Two-photon Rabi model: which of two sectors lies lower

A doublet (σz = ±1, σ₊ = σ₋† = |↑⟩⟨↓|) couples to an untruncated oscillator a. In units of a's quantum,
H = a†a + 0.1σz + 0.3(a² + a†²)(σ₊ + σ₋).
E₁ is the lowest energy among the states that H connects to |0,↑⟩ (no quanta), and E₂ the same for |1,↓⟩. Enclose E₂ − E₁.

Bounds are rounded outwards (lower ones down, upper ones up), and pivots are rounded down. Gaps come from the printed numbers.

First sector. a²σ₋ annihilates |0,↑⟩, and a†²σ₋ and a†²σ₊ alternately generate |0,↑⟩, |2,↓⟩, |4,↑⟩, |6,↓⟩, |8,↑⟩, …. In this chain d(n) = ⟨n|H|n⟩ and β(n) = ⟨n−1|H|n⟩², counting sites from 0.
|4j,↑⟩: d(2j) = 4j + 0.1, β(2j) = 0.09(4j)(4j−1).
|4j+2,↓⟩: d(2j+1) = (4j+2) − 0.1 = 4j + 1.9, β(2j+1) = 0.09(4j+2)(4j+1).
Thus d = 0.1, 1.9, 4.1, 5.9, 8.1, 9.9, 12.1, 13.9, … and β = 0, 0.18, 1.08, 2.7, 5.04, 8.1, 11.88, 16.38, ….

Second sector. a²σ₊ annihilates |1,↓⟩, and a†²σ₊ and a†²σ₋ alternately generate |1,↓⟩, |3,↑⟩, |5,↓⟩, |7,↑⟩, |9,↓⟩, ….
|4j+1,↓⟩: d(2j) = (4j+1) − 0.1 = 4j + 0.9, β(2j) = 0.09(4j+1)(4j).
|4j+3,↑⟩: d(2j+1) = (4j+3) + 0.1 = 4j + 3.1, β(2j+1) = 0.09(4j+3)(4j+2).
Thus d = 0.9, 3.1, 4.9, 7.1, 8.9, 11.1, 12.9, 15.1, … and β = 0, 0.54, 1.8, 3.78, 6.48, 9.9, 14.04, 18.9, ….

In the first sector, ψ = (50, −13, 4, −1) has Σψ² = 2686 and Σdψ² = 250 + 321.1 + 65.6 + 5.9 = 642.6, and the links subtract 2(650√0.18 + 52√1.08 + 4√2.7) ≥ 672.7, so ⟨H⟩ ≤ (642.6 − 672.7)/2686 ≤ −0.011. For any weight q > 0, a link can lower the energy by at most qψ(n)² + (β/q)ψ(n−1)², by a completed square. So H ≥ diag R, with R(n) = d(n) − q(n) − β(n+1)/q(n+1) and q(0) = 0. In the second sector, q(2j) = 0.75(4j+1) and q(2j+1) = 0.75(4j+3) give, for n ≥ 1,
R(2j) = 4j + 0.9 − 0.75(4j+1) − 0.12(4j+2) = 0.52j − 0.09,
R(2j+1) = 4j + 3.1 − 0.75(4j+3) − 0.12(4j+4) = 0.52j + 0.37.
Beyond site 3, R(n) ≥ R(4) = 0.95 ≥ x = 0.625, so there the pivots of H − x, eliminated inwards by p(n) = d(n) − x − β(n+1)/p(n+1), are at least q(n). From q(4) = 6.75, rounding down:
p(3): 6.475 − 6.48/6.75 → 5.515
p(2): 4.275 − 3.78/5.515 → 3.589
p(1): 2.475 − 1.8/3.589 → 1.973
p(0): 0.275 − 0.54/1.973 → 0.001
All are positive, so E₂ ≥ 0.625 > −0.011 ≥ E₁.

Conversely, for E₂, ψ = (50, −19, 7, −2) has Σψ² = 2914 and Σdψ² = 2250 + 1119.1 + 240.1 + 28.4 = 3637.6, and the links subtract 2(950√0.54 + 133√1.8 + 14√3.78) ≥ 1807.5, so ⟨H⟩ ≤ (3637.6 − 1807.5)/2914 ≤ 0.629. For E₁, q(2j) = 0.8(4j) and q(2j+1) = 0.8(4j+2) give
R(2j) = 4j + 0.1 − 0.8(4j) − 0.1125(4j+1) = 0.35j − 0.0125,
R(2j+1) = 4j + 1.9 − 0.8(4j+2) − 0.1125(4j+3) = 0.35j − 0.0375.
Beyond site 3, R(n) ≥ R(5) = 0.6625 ≥ x = −0.013, and from q(4) = 6.4:
p(3): 5.913 − 5.04/6.4 → 5.125
p(2): 4.113 − 2.7/5.125 → 3.586
p(1): 1.913 − 1.08/3.586 → 1.611
p(0): 0.113 − 0.18/1.611 → 0.001
Hence 0.636 ≤ E₂ − E₁ ≤ 0.629 + 0.013 = 0.642.

With more digits, and the two gaps' sum relative to the splitting of about 0.638:
last site kept | E₁ | E₂ | both gaps/splitting | decided | time
1 | [−0.015, 0.006] | [0.43, 0.68] | 0.42 | yes | 7 ms
2 | [−0.0120, −0.0093] | [0.6256, 0.6356] | 0.020 | yes | 6 ms
3 | [−0.01177, −0.01139] | [0.6261, 0.6279] | 0.0034 | yes | 6 ms
4 | [−0.011725, −0.011677] | [0.62628, 0.62655] | 5.0e-4 | yes | 7 ms
5 | [−0.0117199, −0.0117138] | [0.626307, 0.626346] | 7.1e-5 | yes | 7 ms
So 0.638020 ≤ E₂ − E₁ ≤ 0.638066 from the last row, against 0.8 without the coupling. The last row's upper states have ⟨a†a⟩ ≈ 0.154 and ⟨σz⟩ ≈ 0.870, against ⟨a†a⟩ ≈ 1.32 and ⟨σz⟩ ≈ −0.757 (uncertified).

With the couplings scaled by λ:
λ | E₂ − E₁
0.25 | [0.790, 0.791]
0.5 | [0.762, 0.763]
0.75 | [0.713, 0.714]
1 | [0.638, 0.639]
1.25 | [0.525, 0.526]
1.5 | [0.341, 0.342]